Boundary terms in a cluster bound for the t–J model on the chain of face-sharing octahedra at n = 1/2

Spin-½ electrons move on an infinite one-dimensional lattice with sites A, B and C in each cell, and the operators c are projected so that no site is doubly occupied. Each cell's bonds, with the far end's cell offset in brackets, are of two types:
  α (in triangles): A–B, A–C, B–C, with t = −1, J = 1
  β (between triangles): A–B(1), A–C(1), B–A(1), B–C(1), C–A(1), C–B(1), with t = −0.5, J = 0.25
Each site has six bonds.

  H = Σ_bonds [−t T_ij + J(S_i·S_j − (1/4) n_i n_j)],

with T_ij = Σ_σ (c†_iσ c_jσ + h.c.), n_i = n_i↑ + n_i↓ and S_i the spin at i. There are n = 1/2 electrons per site, or 3/2 per cell, and e is the ground-state energy per site.

Take the cluster A0 B0 A1 B1 C1 C2, with sites numbered 1 to 6 in that order. Sites are named by position, so B1 is site B of cell 1. Which equalities between the means of equivalent operators raise its lower bound on e most, once the weights of H's own terms are optimized?

Bounds are rounded outwards (lower ones down, upper ones up). Gaps and percentages come from the printed numbers.

Averaging a ground state over the lattice's symmetries keeps its energy and gives equivalent terms equal means. All sites are equivalent. So if a cluster operator h has the same total coefficient, for each type of term, as one cell of H − μ Σ n_i, then 3e − 1.5μ = ⟨h⟩, which is at least the lowest level λ of h over all sectors of particle number and Sᶻ. Each bound has its own best μ, and a cluster's means refer to a mixture of the lowest states of h with the right density. The cluster has the bonds α 12 34 35 45, β 14 15 23 25 36 46. Equal weights give
  h = 0.75(T_12 + T_34 + T_35 + T_45) + 0.5(T_14 + T_15 + T_23 + T_25 + T_36 + T_46) + 0.75(S_1·S_2 + S_3·S_4 + S_3·S_5 + S_4·S_5) − 0.1875(n_1 n_2 + n_3 n_4 + n_3 n_5 + n_4 n_5) + 0.25(S_1·S_4 + S_1·S_5 + S_2·S_3 + S_2·S_5 + S_3·S_6 + S_4·S_6) − 0.0625(n_1 n_4 + n_1 n_5 + n_2 n_3 + n_2 n_5 + n_3 n_6 + n_4 n_6) − μ[0.5(n_1 + n_2 + n_3 + n_4 + n_5 + n_6)],
and e ≥ −0.9969 at μ ≈ −0.86. The largest sector has 90 states. Some of the means that should agree are (uncertified)
  T_12 −0.690, T_34 −0.496, T_35 −0.457;
  S_1·S_2 −0.109, S_3·S_4 −0.023, S_3·S_5 0.010;
  n_1 n_2 0.177, n_3 n_4 0.273, n_3 n_5 0.307;
  T_14 −0.565, T_15 −0.195, T_36 −0.251;
  S_1·S_4 −0.089, S_1·S_5 −0.011, S_3·S_6 0.006;
  n_1 n_4 0.238, n_1 n_5 0.316, n_3 n_6 0.046;
  n_1 0.548, n_3 0.583, n_5 0.626, n_6 0.113.
The optimized weights, at μ = −1.28, round to
  h = 0.49 T_12 + 0.92 T_34 + 1.59(T_35 + T_45)/2 + 0.61(T_14 + T_23)/2 + 1.61(T_15 + T_25)/2 + 0.78(T_36 + T_46)/2 + 0.53 S_1·S_2 + 1.04 S_3·S_4 + 1.43(S_3·S_5 + S_4·S_5)/2 − 0.23(S_1·S_4 + S_2·S_3)/2 + 1.2(S_1·S_5 + S_2·S_5)/2 + 0.53(S_3·S_6 + S_4·S_6)/2 − 0.28 n_1 n_2 − 0.11 n_3 n_4 − 0.36(n_3 n_5 + n_4 n_5)/2 + 0.74(n_1 n_4 + n_2 n_3)/2 − 0.84(n_1 n_5 + n_2 n_5)/2 − 0.275(n_3 n_6 + n_4 n_6)/2 + 0.97(n_1 + n_2)/2 + 1.13(n_3 + n_4)/2 + 1.49 n_5 + 0.25 n_6.
With 0, 1, 2, … electrons the lowest levels are about 0.00, −0.53, −0.756, −0.765, −0.757, −0.18, 1.45. The proved minimum gives e ≥ [−0.7648 − 1.28 × 1.5]/3 ≥ −0.8950. A separate certificate, not shown, has less rounded coefficients, and its own minimum over all particle numbers gives −0.8948.

Upper bounds come from trial states. Uncorrelated sites, filled at random, have energy −0.09375. A Fermi sea with one fixed spin direction on each site in a quadrupled cell (a net spin of 0.08 per site, densities that differ by up to 0.37 on equivalent sites) gives e ≤ −0.6603. Matrix-product states of bond dimension 16, 40 and 100 give e ≤ −0.7422, −0.7626 and −0.7700. A gap is the distance from a lower bound to −0.7700, relative to the energy −0.09375 + 0.7700 ≈ 0.6763 gained over the uncorrelated sites.

If operators F and G are equivalent in the lattice, a multiple of F − G may be added to h, and the best one forces ⟨F⟩ = ⟨G⟩. Below, operators are averaged over the permutations generated by (1 2)(3 4). We write S_ij = ½ c†_i σ c_j + h.c. (σ being the Pauli matrices). For the five types of operator whose means disagree most, among simple ones on up to three orbitals, imposing just the most violated relation gives
  T_13 − T_56, with mean 0.092: e ≥ −0.8914;
  S_3·S_16 − S_5·S_16, with mean 0.087: e ≥ −0.8895;
  n_6 T_13 − n_1 T_56, with mean 0.086: e ≥ −0.8915;
  S_5·S_12 − S_6·S_34, with mean 0.073: e ≥ −0.8878;
  S_1·S_23 − S_3·S_14, with mean 0.069: e ≥ −0.8856.
Each step below makes such trials and keeps the best, reoptimizing all coefficients. An arrow is a translation, and ~ another symmetry.
step | F | G | their sites | ⟨F⟩, ⟨G⟩ before | both after | lower bound | its rise as a share of the starting gap
1 | S_1·S_23 | S_3·S_14 | A0 B0 A1 ~ A1 A0 B1 | 0.144, 0.075 | 0.102 | −0.8856 | 7.4%
2 | S_5·S_12 | S_6·S_34 | C1 A0 B0 → C2 A1 B1 | −0.028, −0.088 | −0.053 | −0.8826 | 2.4%
3 | n_1 T_35 | n_1 T_34 | A0 A1 C1 ~ A0 A1 B1 | −0.075, −0.146 | −0.117 | −0.8792 | 2.7%
4 | S_1·S_34 | S_3·S_12 | A0 A1 B1 ~ A1 A0 B0 | 0.100, 0.061 | 0.086 | −0.8765 | 2.2%
5 | S_5·S_14 | S_3·S_25 | C1 A0 B1 ~ A1 B0 C1 | −0.009, −0.031 | −0.029 | −0.8749 | 1.3%
6 | n_1 n_3 | n_5 n_6 | A0 A1 ~ C1 C2 | 0.228, 0.212 | 0.223 | −0.8743 | 0.5%
7 | n_5 T_36 | n_3 T_14 | C1 A1 C2 ~ A1 A0 B1 | −0.161, −0.171 | −0.167 | −0.8740 | 0.2%
8 | n_3 n_5 n_6 | n_1 n_3 n_4 | A1 C1 C2 ~ A0 A1 B1 | 0.107, 0.104 | 0.109 | −0.8737 | 0.2%

At step 5 the largest mismatch, 0.023 between n_3 T_25 and n_5 T_14, would have gained 0.0009, against 0.0016 for the one kept.

Optimizing the weights of H's terms imposes 15 relations and gives −0.8948. Whole families add to that:
family | more relations | lower bound | share of that gap closed
+ S_k·S_ij | 19 | −0.8744 | 16%
+ n_k S_i·S_j | 19 | −0.8770 | 14%
+ n_k T_ij | 19 | −0.8791 | 13%
+ n_k n_i n_j | 6 | −0.8893 | 4.4%
+ T_ij | 1 | −0.8914 | 2.7%
+ S_i·S_j | 1 | −0.8943 | 0.4%
+ the families on up to two orbitals together | 3 | −0.8900 | 3.8%
+ the families on up to three orbitals together | 66 | −0.8737 | 17%
The single families' largest mismatches at the optimized weights are S_3·S_16 0.069 against S_5·S_16 −0.018; n_6 S_3·S_4 0.002 against n_5 S_1·S_2 −0.025; n_6 T_13 0.265 against n_1 T_56 0.179; n_1 n_3 n_5 0.071 against n_1 n_2 n_3 0.052; T_13 0.450 against T_56 0.358; S_1·S_3 −0.127 against S_5·S_6 −0.151.
The family n_i n_j, with one relation, gains next to nothing alone and has no row. The last row took 0.5 s from a warm start, and the eight chosen relations reach 100% of its gain over their starting point.

The gap 0.1037 of the best bound splits among the terms of H by the difference of their uncertified means:
term | coefficient per site | mean in the bound | in the best trial state | part of the gap
T_ij on α bonds | 1 | −0.3265 | −0.3760 | −0.050
S_i·S_j on α bonds | 1 | −0.0496 | −0.0310 | 0.019
n_i n_j on α bonds | −0.25 | 0.2421 | 0.2116 | 0.008
T_ij on β bonds | 1 | −0.4184 | −0.2744 | 0.144
S_i·S_j on β bonds | 0.5 | 0.0201 | −0.0137 | −0.017
n_i n_j on β bonds | −0.125 | 0.2293 | 0.2317 | −0.0003

Result: −0.8737 ≤ e ≤ −0.7700, a gap of 15%. The lower bound comes from step 8, by a separate certificate that is not shown. The best mean-field energy found, −0.6603, is too high by 0.1097 to 0.2134.